11 particles with the logarithmic repulsion −ln r in a periodic 2D cell

11 identical classical particles lie in a periodic cell of area 11, which is a 60° rhombus. They and their images interact by v(r) = −ln r, in a uniform neutralizing background. Enclose e₀, the least value of the energy per particle e.

Bounds, including those on the frustration, are rounded outwards (lower ones down, upper ones up). Gaps come from the printed bounds.

The edges are 3.564, 3.564, and the wave exp(2πik·x) with indices (n₁ n₂) has k² = q/9.526, where q = n₁² + n₂² − n₁n₂. Take Ewald's split v = s + w with s = ½E₁(πr²), and let a hat denote the Fourier transform. Then e = b + ½ Σ s(r) + ½ Σ m ŵ(k). The first sum is over a particle's partners and images, averaged over particles, and the second over k ≠ 0, with m = |Σ exp(2πik·x)|²/121. The constant is b = [−ŝ(0) − w(0)]/2 = −0.68049. Both sums are nonnegative, so e₀ ≥ −0.6805.

A Bravais lattice fits if its reciprocal basis has integer indices with determinant ±11. The best found are:
basis | q | first three r (partners) | ½ Σ s | ½ Σ m ŵ | e, at most
(1 3) (4 1) | 7, 13 | 0.857 (2), 1.168 (2), 1.412 (2) | 0.01761 | 0.02336 | −0.6395
(1 2) (6 1) | 3, 31 | 0.561 (2), 1.122 (2), 1.684 (2) | 0.114 | 0.190 | −0.376
(1 0) (6 11) | 1, 91 | 0.324 (2), 0.648 (2), 0.972 (2) | 0.491 | 1.201 | 1.02
The best of 303 numerical descents is lower by 0.0117. A particle's nearest partners average 0.55 at 0.92, 1.09 at 0.94, 0.55 at 1.01, 1.09 at 1.08, 0.55 at 1.13 and 1.09 at 1.17, and its verified energy gives e₀ ≤ −0.6512.

Following Delsarte and Yudin, move a function g(x) = Σ g_k cos(2πk·x)/11 from the first sum to the second. Both stay nonnegative if g lies below s summed over images and g_k ≥ −ŵ(k), and the bound rises by [g₀ − g(0)]/2. Linear programs find g, and Taylor bounds on boxes prove the inequality. Gaps are relative to the 0.0293 between b and the upper bound. Unused waves have g_k = 0, so their ½ Σ m ŵ is dropped, which is listed for the best trial on the same scale. The relaxed (dual) optimum can give an unused wave an impossible m ≤ −0.002, and the first with k² < 5.5 is named.
q up to | waves | lower bound | gap | dropped | violated | seconds
3 | 12 | −0.6771 | 88% | 56% | m(2 2) = −0.31 | 0.08
4 | 18 | −0.6722 | 72% | 50% | m(3 2) = −0.11 | 0.09
9 | 36 | −0.6651 | 47% | 16% | m(5 3) = −0.12 | 0.1
21 | 84 | −0.6587 | 26% | under 0.1% | m(6 4) = −0.041 | 0.1
31 | 120 | −0.6586 | 25% | under 0.1% | m(8 5) = −0.030 | 0.07
48 | 168 | −0.6586 | 25% | under 0.1% | m(8 5) = −0.030 | 0.08
So −0.6586 ≤ e₀ ≤ −0.6512.

Some waves of the best certificate, with m averaged over those related by symmetry (uncertified; 0 means zero within the solvers' tolerance):
indices | number | q | k | ŵ | ŵ + g_k | m, relaxed | m, trial
(1 1) | 6 | 1 | 0.324 | 1.09 | 1.07 | 0 | 0.0002
(2 1) | 6 | 3 | 0.561 | 0.188 | 0.161 | 0 | 0.00032
(2 2) | 6 | 4 | 0.648 | 0.101 | 0.0767 | 0 | 0.0064
(3 2) | 12 | 7 | 0.857 | 0.0215 | 0.00428 | 0 | 0.046
(3 3) | 6 | 9 | 0.972 | 0.00866 | 0 | 0.28 | 0.15
(4 2) | 6 | 12 | 1.122 | 0.00241 | 0 | 0.64 | 0.57
(4 3) | 12 | 13 | 1.168 | 0.00160 | 0 | 0.024 | 0.040
(4 4) | 6 | 16 | 1.296 | 0.000484 | 0 | 0.076 | 0.078
(5 3) | 12 | 19 | 1.412 | 0.000152 | 0.0016 | 0 | 0.0039
Over all waves, and from unrounded values, the trial's ½ Σ (ŵ + g_k) m is 49% of the gap, with 20% from (2 2), and its pairs' s − g is the rest.

The infinite triangular crystal has e = −0.66056. This cell provably frustrates it, by between 0.0019 and 0.0094 per particle.